The anatomy of a DQG certificate for FTiO, (7e, 9o)

The model geometry is Cs, with these bond lengths in Å: Ti–O 1.61; Ti–F 1.78. Angle: F–Ti–O 110°. H is the Coulomb Hamiltonian of 7 electrons in the 9 natural orbitals of a ²A′ CASSCF/cc-pVDZ solution, with 16 inner orbitals (13 a′, 3 a″) kept full. This finite model is defined by its integrals in double precision, and its lower bounds say nothing about the continuum.

Orbitals (Cs labels; main atomic weights; outer means beyond the valence shells):
1 (a′): σ(Ti–O); O 2p 77%, Ti 3d 21%
2 (a′): π(Ti–O); O 2p 78%, Ti 3d 20%
3 (a″): π(Ti–O); O 2p 79%, Ti 3d 20%
4 (a′): Ti 3d
5 (a″): π*(Ti–O); Ti 3d 67%, O 2p 19%, non-valence 13%
6 (a′): σ*(Ti–O, Ti–F); Ti 3d 58%, O 2p 20%, non-valence 15%
7 (a′): π*(Ti–O, Ti–F); Ti 3d 60%, O 2p 17%, non-valence 18%
8 (a′), 9 (a″): outer O p

The determinant Φ with occupations |222100000⟩ and unpaired spins up lies at −1022.7859 hartree. E is H's lowest doublet eigenvalue, in millihartree (mEh) from there, and −E will be called the correlation energy. Which spin and symmetry blocks of the D, Q and G conditions carry the lower bound, and which squares hold its slack?

Energy bounds are rounded outwards (lower ones down, upper ones up). The gaps and percentages that follow come from the printed numbers, except the channels' shares in Φ and Ψ, which are rounded to add up to 100%.

⟨H⟩ is linear in the one- and two-electron density matrices (the moments), so its minimum under conditions that every state obeys is a lower bound, here certified in interval arithmetic. The minimizing moments are called the optimum. With annihilators a, occupations n = a†a and their total N, ⟨B†B⟩ ≥ 0 for any linear combination B of monomials aa (D), a†a† (Q) or a†a (G). For aaa (T1) or a†aa (T2), the three-electron terms cancel in ⟨B†B + BB†⟩ ≥ 0. T2′ is ⟨B†B + CC†⟩ ≥ 0, where C is of type a†aa and B adds single annihilators to it. The moments are averaged over the doublet (Φ's and Ψ's below, too), and obey the sum rules ⟨S²⟩ = 3/4 and ⟨X(N − 7)⟩ = 0 for X = 1 or a†a. So the 7 electrons form 15/2 singlet and 27/2 triplet pairs, and the 11 holes 35/2 and 75/2. The singlet operators are P(p,q) = (a_p↑a_q↓ + a_q↑a_p↓)/√2, P(p,p) = a_p↑a_p↓ and C(p,q) = (a†_p↑a_q↑ + a†_p↓a_q↓)/√2, and the triplets are represented by R(p,q) = a_p↑a_q↑ and M(p,q) = a†_p↑a_q↓. Each condition thus splits into a singlet and a triplet channel, which are matrices with a row for each operator.

Full CI (3,048 ²A′ functions) gives a state Ψ with the leading weights |222100000⟩ 0.909, |211111000⟩ 0.015, |121110100⟩ 0.013, |112101100⟩ 0.013, |220120000⟩ 0.0096, |202102000⟩ 0.0078 and occupations 1.944, 1.936, 1.933, 1.001, 0.062, 0.060, 0.054, 0.005, 0.005. Ψ proves E ≤ −164.290 and is numerically exact, so a lower bound's gap to that is its own slack. DQG gives E ≥ −178.98 in 0.6 s, a gap of 14.69 mEh, or 8.9% of the correlation energy.

The multipliers found write H − L = Σ w B†B, with L the bound and w ≥ 0 in mEh, up to the sum rules and the spin average. So in Φ the squares add up to −L = 178.98 mEh. These are the largest, with the leading terms of each normalized B (all such details are uncertified).
block | terms of B that annihilate Φ | its other terms | w | ⟨B†B⟩ in Φ | product
G singlet A′ | 0.41 C(1,7) + 0.38 C(3,5) + 0.38 C(2,6) + … | −0.32 C(4,4) + 0.15 C(5,3) + 0.14 C(6,2) + 0.13 C(7,1) + 0.06 C(3,3) + … | 2101 | 0.065 | 137
G singlet A′ | 0.63 C(3,9) − 0.55 C(2,8) − 0.33 C(1,8) + … | 0.17 C(4,4) + 0.07 C(9,3) − 0.06 C(8,2) − 0.05 C(3,3) − 0.04 C(2,2) + … | 909 | 0.011 | 10.0
G triplet A′ | 0.35 M(3,5) + 0.35 M(1,7) + 0.32 M(2,6) + … | 0.05 M(4,4) − 0.05 M(5,3) − 0.05 M(6,2) − 0.05 M(7,1) + 0.02 M(6,1) + … | 670 | 0.0091 | 6.10
D singlet A′ | 0.42 P(7,7) + 0.41 P(8,8) + 0.41 P(9,9) + … | 0.08 P(3,3) + 0.08 P(2,2) + 0.08 P(1,1) + … | 254 | 0.019 | 4.83
That is 88% of the sum.

In Ψ they add up to the gap, and the bound would be exact if every B annihilated Ψ. These are the largest there.
block | terms of B that annihilate Φ | its other terms | w | ⟨B†B⟩ in Ψ | product
G singlet A′ | 0.41 C(1,7) + 0.38 C(3,5) + 0.38 C(2,6) + … | −0.32 C(4,4) + 0.15 C(5,3) + 0.14 C(6,2) + 0.13 C(7,1) + 0.06 C(3,3) + … | 2101 | 0.0010 | 2.10
G singlet A′ | 0.63 C(3,9) − 0.55 C(2,8) − 0.33 C(1,8) + … | 0.17 C(4,4) + 0.07 C(9,3) − 0.06 C(8,2) − 0.05 C(3,3) − 0.04 C(2,2) + … | 909 | 0.0015 | 1.36
G triplet A′ | 0.35 M(3,5) + 0.35 M(1,7) + 0.32 M(2,6) + … | 0.05 M(4,4) − 0.05 M(5,3) − 0.05 M(6,2) − 0.05 M(7,1) + 0.02 M(6,1) + … | 670 | 0.0014 | 0.938
G triplet A′ | 0.61 M(3,9) − 0.51 M(2,8) − 0.30 M(1,8) + … | −0.04 M(7,1) − 0.04 M(9,3) − 0.03 M(6,2) − 0.03 M(5,3) + 0.03 M(8,2) + … | 694 | 0.00072 | 0.500
That is 33% of the sum.

Each channel's share of those two sums, over all its squares before rounding, and the bound without it:
channel | rows | in Φ | in Ψ | E ≥ without it | factor on the gap
D singlet | 45 | 4% | 15% | −192.7 | ×1.93
D triplet | 36 | < 1% | 8% | −186.3 | ×1.50
Q singlet | 45 | 3% | 4% | −181.61 | ×1.18
Q triplet | 36 | 1% | 1% | −179.20 | ×1.01
G singlet | 81 | 84% | 54% | −1684 | ×103
G triplet | 81 | 8% | 18% | −192.5 | ×1.92

Without the G singlet, the optimum violates G, for example on orbitals 1 [σ(Ti–O)], 3 [π(Ti–O)], 4 [Ti 3d], 5 [π*(Ti–O)] and 9 [outer O p]. Take B₁ = a†₅↑a₁↑, B₂ = a†₄↑a₉↑ and B₃ = a†₃↑a₁↑.
rounded mean of | Ψ | optimum
B₁†B₁ = n₁↑(1−n₅↑) = n₁↑ − n₁↑n₅↑ | 0.946 | 0.445
B₂†B₂ = (1−n₄↑)n₉↑ = n₉↑ − n₄↑n₉↑ | 0.001 | 0.118
B₃†B₃ = n₁↑(1−n₃↑) = n₁↑ − n₁↑n₃↑ | 0.028 | 0.112
B₁†B₂ = a†₁↑a₅↑a†₄↑a₉↑ = a†₁↑a†₄↑a₉↑a₅↑ | 0.000 | 0.082
B₁†B₃ = −n₁↑a†₃↑a₅↑ | 0.003 | 0.226
B₂†B₃ = a†₉↑a₄↑a†₃↑a₁↑ = a†₃↑a†₉↑a₄↑a₁↑ | 0.000 | −0.037
For B = B₁ − B₂ − 2B₃, the last column gives ⟨B†B⟩ = 0.445 + 0.118 + 4×0.112 − 2×0.082 − 4×0.226 − 4×0.037 = −0.205, against 1.047 in Ψ.

Without the D singlet, the optimum violates D, for example on orbitals 4 [Ti 3d] and 5 [π*(Ti–O)]. Take B₁ = a₅↓a₅↑ and B₂ = a₄↓a₄↑.
rounded mean of | Ψ | optimum
B₁†B₁ = n₅↑n₅↓ | 0.012 | 0.011
B₂†B₂ = n₄↑n₄↓ | 0.001 | −0.014
B₁†B₂ = a†₅↑a†₅↓a₄↓a₄↑ | 0.000 | −0.110
The last column's −0.014 for B₂ is already impossible, and the cross term makes it worse. For B = B₁ + B₂, ⟨B†B⟩ = 0.011 − 0.014 − 2×0.110 = −0.223, against 0.013 in Ψ.

Without the G triplet, the optimum violates G, for example on orbitals 3 [π(Ti–O)] and 5 [π*(Ti–O)]. Take B₁ = a†₅↑a₅↓ and B₂ = a†₃↑a₃↓.
rounded mean of | Ψ | optimum
B₁†B₁ = (1−n₅↑)n₅↓ = n₅↓ − n₅↑n₅↓ | 0.019 | 0.019
B₂†B₂ = (1−n₃↑)n₃↓ = n₃↓ − n₃↑n₃↓ | 0.020 | 0.013
B₁†B₂ = a†₅↓a₅↑a†₃↑a₃↓ = a†₃↑a†₅↓a₅↑a₃↓ | −0.016 | −0.021
In the last column the cross term's size exceeds the Cauchy–Schwarz limit √(0.019×0.013) = 0.016. For B = B₁ + B₂, ⟨B†B⟩ = 0.019 + 0.013 − 2×0.021 = −0.010, against 0.007 in Ψ.

Without the D triplet, the optimum violates D, for example on orbitals 3 [π(Ti–O)] and 9 [outer O p]. For B = a₉↑a₃↑, B†B = n₃↑n₉↑ has the rounded mean 0.000 in Ψ, but −0.004 in that optimum.

Without the Q singlet, the optimum violates Q, for example on orbitals 1 [σ(Ti–O)] and 4 [Ti 3d]. Take B₁ = a†₄↑a†₄↓ and B₂ = a†₁↑a†₁↓.
rounded mean of | Ψ | optimum
B₁†B₁ = (1−n₄↑)(1−n₄↓) = 1 − n₄↑ − n₄↓ + n₄↑n₄↓ | 0.000 | 0.023
B₂†B₂ = (1−n₁↑)(1−n₁↓) = 1 − n₁↑ − n₁↓ + n₁↑n₁↓ | 0.010 | 0.011
B₁†B₂ = a₄↓a₄↑a†₁↑a†₁↓ = a†₁↑a†₁↓a₄↓a₄↑ | 0.000 | −0.024
In the last column the cross term's size exceeds the Cauchy–Schwarz limit √(0.023×0.011) = 0.016. For B = B₁ + B₂, ⟨B†B⟩ = 0.023 + 0.011 − 2×0.024 = −0.014, against 0.010 in Ψ.

Dropping a single symmetry block of G gives these lower bounds, and factors on the gap.
symmetry | rows | singlet | triplet
A′ | 45 | −1681 (×103) | −191.6 (×1.86)
A″ | 36 | −184.6 (×1.38) | −179.23 (×1.02)

Adding three-index channels to DQG, one at a time:
added | rows | E ≥ | gap closed | seconds
T1 doublet | 240 | −174.48 | 31% | 1.1
T1 quartet | 84 | −177.55 | 9.7% | 0.6
T2′ doublet | 738 | −165.553 | 91% | 9.4
T2′ quartet | 324 | −173.62 | 36% | 1.3
all four | 1386 | −165.551 | 91% | 12